Density-matrix bounds for H₃SiCHNH as it twists about C–N, (6e, 6o)

The model geometry is Cs, with these bond lengths in Å: C–N 1.27; Si–C 1.90; N–H1 1.02; C–H2 1.10; Si–H3 1.49; Si–H4, Si–H5 1.49. Angles: N–C–Si 127°, H2–C–Si 118°, H3–Si–C 108°, H4–Si–C 110°, H1–N–C 112°. Dihedrals: H4–Si–C–N −120°, N–C–Si–H3 0°, H1–N–C–Si 0°, H2–C–Si–H3 180°. From there the two halves turn rigidly about C–N, until the dihedral H1–N–C–Si is θ = 0°, 30°, 60°, 90°, 120°, 150° and 180°. At each point H is the Coulomb Hamiltonian of 6 electrons in the 6 natural orbitals of a singlet CASSCF/cc-pVDZ solution, with 13 inner orbitals kept full. This finite model is defined by its integrals in double precision, and its lower bounds say nothing about the continuum.

Orbitals at 0° (main atomic weights):
1: σ(C–N, C–H2); N 2p 33%, C 2s 23%, C 2p 20%
2: σ(C–N, C–H2); C 2p 49%, H2 1s 25%
3: π(C–N); N 2p 53%, C 2p 45%
4: π*(C–N); C 2p 52%, N 2p 46%
5: σ*(C–N, C–H2); C 2s 36%, H2 1s 21%, N 2p 16%
6: σ*(C–N, C–H2); C 2p 45%, H2 1s 32%

E(θ) is H's lowest singlet eigenvalue, in millihartree (mEh) from −384.126 hartree. The correlation energy will mean its depth below the restricted Hartree–Fock solution of H that is reached from Φ, the closed-shell determinant of these orbitals with most weight in that state. How do the lower bounds hold up along this path, and do MP2 or coupled cluster fall below them?

Energy bounds are rounded outwards (lower ones down, upper ones up), and MP2, CCSD and CCSD(T) energies towards E. The bounds' gaps, and the percentages that follow, come from the printed numbers.

⟨H⟩ is linear in the one- and two-electron density matrices (the moments), so its minimum under conditions that every state obeys is a lower bound, here certified in interval arithmetic. The minimizing moments are called the optimum. With annihilators a, occupations n = a†a and their total N, ⟨B†B⟩ ≥ 0 for any linear combination B of monomials aa (D), a†a† (Q) or a†a (G). For aaa (T1) or a†aa (T2), the three-electron terms cancel in ⟨B†B + BB†⟩ ≥ 0. The moments are spin-invariant, and obey the sum rules ⟨X(N − 6)⟩ = ⟨XS_z⟩ = 0 for X = 1 or a†a.

Full CI gives the trial state Ψ, which is numerically exact, so the gaps below are the lower bounds' own slack.
θ | natural occupations | weight of Φ | correlation energy | E ≤
0° | 1.98 1.98 1.93 0.07 0.02 0.02 | 0.95 | 84.3 | −84.391
30° | 1.98 1.98 1.92 0.08 0.02 0.02 | 0.94 | 85.4 | −69.860
60° | 1.98 1.98 1.90 0.10 0.02 0.02 | 0.93 | 88.2 | −29.919
90° | 1.98 1.98 1.92 0.08 0.02 0.02 | 0.94 | 83.2 | 13.486
120° | 1.98 1.98 1.91 0.09 0.02 0.02 | 0.93 | 88.1 | −29.865
150° | 1.98 1.98 1.92 0.08 0.02 0.02 | 0.94 | 85.5 | −68.521
180° | 1.98 1.98 1.93 0.07 0.02 0.02 | 0.94 | 84.4 | −82.269

Lower bounds, with each gap as a share of the correlation energy:
θ | DQ | DQG | DQG+T1 | DQG+T1+T2
0° | −295 (250%) | −89.30 (5.8%) | −85.492 (1.3%) | −84.551 (0.19%)
30° | −278 (244%) | −74.95 (6.0%) | −70.966 (1.3%) | −70.017 (0.18%)
60° | −232 (229%) | −35.49 (6.3%) | −31.033 (1.3%) | −30.066 (0.17%)
90° | −185.5 (239%) | 8.31 (6.2%) | 12.452 (1.2%) | 13.364 (0.15%)
120° | −238 (236%) | −35.32 (6.2%) | −31.097 (1.4%) | −30.015 (0.17%)
150° | −280 (247%) | −73.58 (5.9%) | −69.702 (1.4%) | −68.679 (0.18%)
180° | −295 (252%) | −87.19 (5.8%) | −83.430 (1.4%) | −82.430 (0.19%)
mean seconds | 0.1 | 0.2 | 0.3 | 2.0

Next is the DQG optimum, uncertified. An eigenvalue is the least value of a condition's mean square over B with coefficients of norm 1 (– if above −10⁻⁵).
θ | DQG gap | largest difference from Ψ's occupations | T1 eigenvalue | T2 eigenvalue | gap closed by T1
0° | 4.909 | 0.0073 | −0.0035 | −0.0053 | 78%
30° | 5.09 | 0.0079 | −0.0036 | −0.0054 | 78%
60° | 5.571 | 0.0096 | −0.0038 | −0.0060 | 80%
90° | 5.176 | 0.0070 | −0.0039 | −0.0062 | 80%
120° | 5.455 | 0.0092 | −0.0039 | −0.0059 | 77%
150° | 5.059 | 0.0078 | −0.0036 | −0.0056 | 77%
180° | 4.921 | 0.0073 | −0.0036 | −0.0055 | 76%

At 0°, Ψ has the leading weights |222000⟩ 0.945, |220200⟩ 0.030, |121110⟩ 0.0050 (digits are occupations of that point's natural orbitals, in order). The DQG optimum violates T2, for example on orbitals 1, 2 [σ(C–N, C–H2)], 4 [π*(C–N)] and 5, 6 [σ*(C–N, C–H2)]. Take B₁ = a†₄↓a₆↑a₁↑ and B₂ = a†₄↓a₅↑a₂↑ (braces are anticommutators).
rounded mean of | Ψ | DQG
{B₁†, B₁} = n₁↑(1−n₄↓)n₆↑ + (1−n₁↑)n₄↓(1−n₆↑) = n₄↓ − n₁↑n₄↓ + n₁↑n₆↑ − n₄↓n₆↑ | 0.0072 | 0.0088
{B₂†, B₂} = n₂↑(1−n₄↓)n₅↑ + (1−n₂↑)n₄↓(1−n₅↑) | 0.0057 | 0.0033
{B₁†, B₂} = [(1−n₄↓) + n₄↓]a†₁↑a†₆↑a₅↑a₂↑ = a†₁↑a†₆↑a₅↑a₂↑ | −0.0060 | −0.0064
In the last column the cross term's size exceeds the Cauchy–Schwarz limit √(0.0088×0.0033) = 0.0054. For B = B₁ + 2B₂, ⟨B†B + BB†⟩ = 0.0088 + 4×0.0033 − 4×0.0064 = −0.0036, against 0.0060 in Ψ. Alone, this 2×2 block gives E ≥ −89.24, closing 1.2% of the gap.

That optimum also violates T1, for example on orbitals 2 [σ(C–N, C–H2)] and 5, 6 [σ*(C–N, C–H2)]. Take B₁ = a₅↓a₅↑a₂↑ and B₂ = a₆↓a₆↑a₂↑.
rounded mean of | Ψ | DQG
{B₁†, B₁} = n₂↑n₅↑n₅↓ + (1−n₂↑)(1−n₅↑)(1−n₅↓) = 1 − n₂↑ − n₅↑ − n₅↓ + n₂↑n₅↑ + n₂↑n₅↓ + n₅↑n₅↓ | 0.0076 | 0.0075
{B₂†, B₂} = n₂↑n₆↑n₆↓ + (1−n₂↑)(1−n₆↑)(1−n₆↓) | 0.0029 | 0.0011
{B₁†, B₂} = [n₂↑ + (1−n₂↑)]a†₅↑a†₅↓a₆↓a₆↑ = a†₅↑a†₅↓a₆↓a₆↑ | 0.0032 | 0.0039
In the last column the cross term's size exceeds the Cauchy–Schwarz limit √(0.0075×0.0011) = 0.0029. For B = B₁ − 2B₂, ⟨B†B + BB†⟩ = 0.0075 + 4×0.0011 − 4×0.0039 = −0.0037, against 0.0064 in Ψ. Alone, this 2×2 block gains next to nothing.

At 60°, where the DQG gap is largest in mEh, Ψ has the leading weights |222000⟩ 0.934, |220200⟩ 0.041, |121101⟩ 0.0045. The DQG optimum violates T2, for example on orbitals 3 [π(C–N)], 4 [π*(C–N)] and 5 [σ*(C–H2)]. Take B₁ = a†₃↓a₅↑a₄↑, B₂ = a†₄↓a₅↑a₃↑ and B₃ = a†₅↓a₄↑a₃↑.
rounded mean of | Ψ | DQG
{B₁†, B₁} = (1−n₃↓)n₄↑n₅↑ + n₃↓(1−n₄↑)(1−n₅↑) = n₃↓ − n₃↓n₄↑ − n₃↓n₅↑ + n₄↑n₅↑ | 0.9393 | 0.9387
{B₂†, B₂} = n₃↑(1−n₄↓)n₅↑ + (1−n₃↑)n₄↓(1−n₅↑) | 0.0489 | 0.0512
{B₃†, B₃} = n₃↑n₄↑(1−n₅↓) + (1−n₃↑)(1−n₄↑)n₅↓ | 0.0011 | 0.0000
{B₁†, B₂} = −[n₅↑ + (1−n₅↑)]a†₄↑a†₄↓a₃↓a₃↑ = −a†₄↑a†₄↓a₃↓a₃↑ | 0.1976 | 0.2073
{B₁†, B₃} = [n₄↑ + (1−n₄↑)]a†₅↑a†₅↓a₃↓a₃↑ = a†₅↑a†₅↓a₃↓a₃↑ | −0.0086 | 0.0047
{B₂†, B₃} = −[n₃↑ + (1−n₃↑)]a†₅↑a†₅↓a₄↓a₄↑ = −a†₅↑a†₅↓a₄↓a₄↑ | −0.0030 | −0.0018
For B = B₁ − 4B₂ − 9B₃, the last column gives ⟨B†B + BB†⟩ = 0.9387 + 16×0.0512 + 81×0.0000 − 8×0.2073 − 18×0.0047 − 72×0.0018 = −0.1147, against 0.1688 in Ψ. Alone, this 3×3 block gives E ≥ −35.45, closing 0.7% of the gap.

That optimum also violates T1, for example on orbitals 2 [σ(C–H2)], 5 [σ*(C–H2)] and 6 [σ*(C–N)]. Take B₁ = a₆↓a₆↑a₂↑ and B₂ = a₆↑a₅↓a₂↑.
rounded mean of | Ψ | DQG
{B₁†, B₁} = n₂↑n₆↑n₆↓ + (1−n₂↑)(1−n₆↑)(1−n₆↓) = 1 − n₂↑ − n₆↑ − n₆↓ + n₂↑n₆↑ + n₂↑n₆↓ + n₆↑n₆↓ | 0.0068 | 0.0056
{B₂†, B₂} = n₂↑n₅↓n₆↑ + (1−n₂↑)(1−n₅↓)(1−n₆↑) | 0.0022 | 0.0013
{B₁†, B₂} = −[n₂↑n₆↑ − (1−n₂↑)(1−n₆↑)]a†₆↓a₅↓ = (1 − n₂↑ − n₆↑)a†₆↓a₅↓ | −0.0032 | −0.0035
In the last column the cross term's size exceeds the Cauchy–Schwarz limit √(0.0056×0.0013) = 0.0027. For B = B₁ + 2B₂, ⟨B†B + BB†⟩ = 0.0056 + 4×0.0013 − 4×0.0035 = −0.0032, against 0.0028 in Ψ. Alone, this 2×2 block gives E ≥ −35.46, closing 0.5% of the gap.

At 90°, Ψ has the leading weights |222000⟩ 0.941, |220200⟩ 0.036, |121101⟩ 0.0044. The DQG optimum violates T2, for example on orbitals 1 [σ(C–N)], 2 [σ(C–H2)] and 6 [σ*(C–N)]. Take B₁ = a†₁↓a₆↑a₂↑ and B₂ = a†₂↓a₆↑a₂↑.
rounded mean of | Ψ | DQG
{B₁†, B₁} = (1−n₁↓)n₂↑n₆↑ + n₁↓(1−n₂↑)(1−n₆↑) = n₁↓ − n₁↓n₂↑ − n₁↓n₆↑ + n₂↑n₆↑ | 0.0071 | 0.0052
{B₂†, B₂} = n₂↑(1−n₂↓)n₆↑ + (1−n₂↑)n₂↓(1−n₆↑) | 0.0017 | 0.0007
{B₁†, B₂} = −[n₂↑n₆↑ − (1−n₂↑)(1−n₆↑)]a†₂↓a₁↓ = (1 − n₂↑ − n₆↑)a†₂↓a₁↓ | −0.0032 | −0.0032
In the last column the cross term's size exceeds the Cauchy–Schwarz limit √(0.0052×0.0007) = 0.0019. For B = B₁ + 2B₂, ⟨B†B + BB†⟩ = 0.0052 + 4×0.0007 − 4×0.0032 = −0.0048, against 0.0011 in Ψ. Alone, this 2×2 block, the better of two tried, gives E ≥ 8.38, closing 1.4% of the gap.

MP2, CCSD (iterated from the CISD amplitudes) and CCSD(T) are floating-point values for the same H, on the restricted Hartree–Fock solution that Φ relaxes to.
θ | HOMO–LUMO gap (hartree) | MP2 | CCSD | CCSD(T)
0° | 0.71 | −65.7 | −84.04 | −84.13
30° | 0.69 | −50.4 | −69.49 | −69.59
60° | 0.64 | −8.2 | −29.46 | −29.63
90° | 0.66 | 33.4 | 14.21 | 13.75
120° | 0.65 | −8.7 | −29.36 | −29.57
150° | 0.69 | −49.2 | −68.12 | −68.25
180° | 0.71 | −63.6 | −81.90 | −82.00
All the values shown lie above the upper bounds, and so above E.

One point's lower bound and another's upper bound enclose E(90°) − E(0°), which the trial energies put at 97.877.
conditions | at least | at most | width over that
DQG | 8.31 − (−84.391) = 92.701 | 13.486 − (−89.30) = 102.786 | 10%
DQG+T1 | 12.452 − (−84.391) = 96.843 | 13.486 − (−85.492) = 98.978 | 2.2%
DQG+T1+T2 | 13.364 − (−84.391) = 97.755 | 13.486 − (−84.551) = 98.037 | 0.29%
DQG+T1 proves that 0° is the lowest of these points in this orbital space, whereas DQG cannot rule out 180°.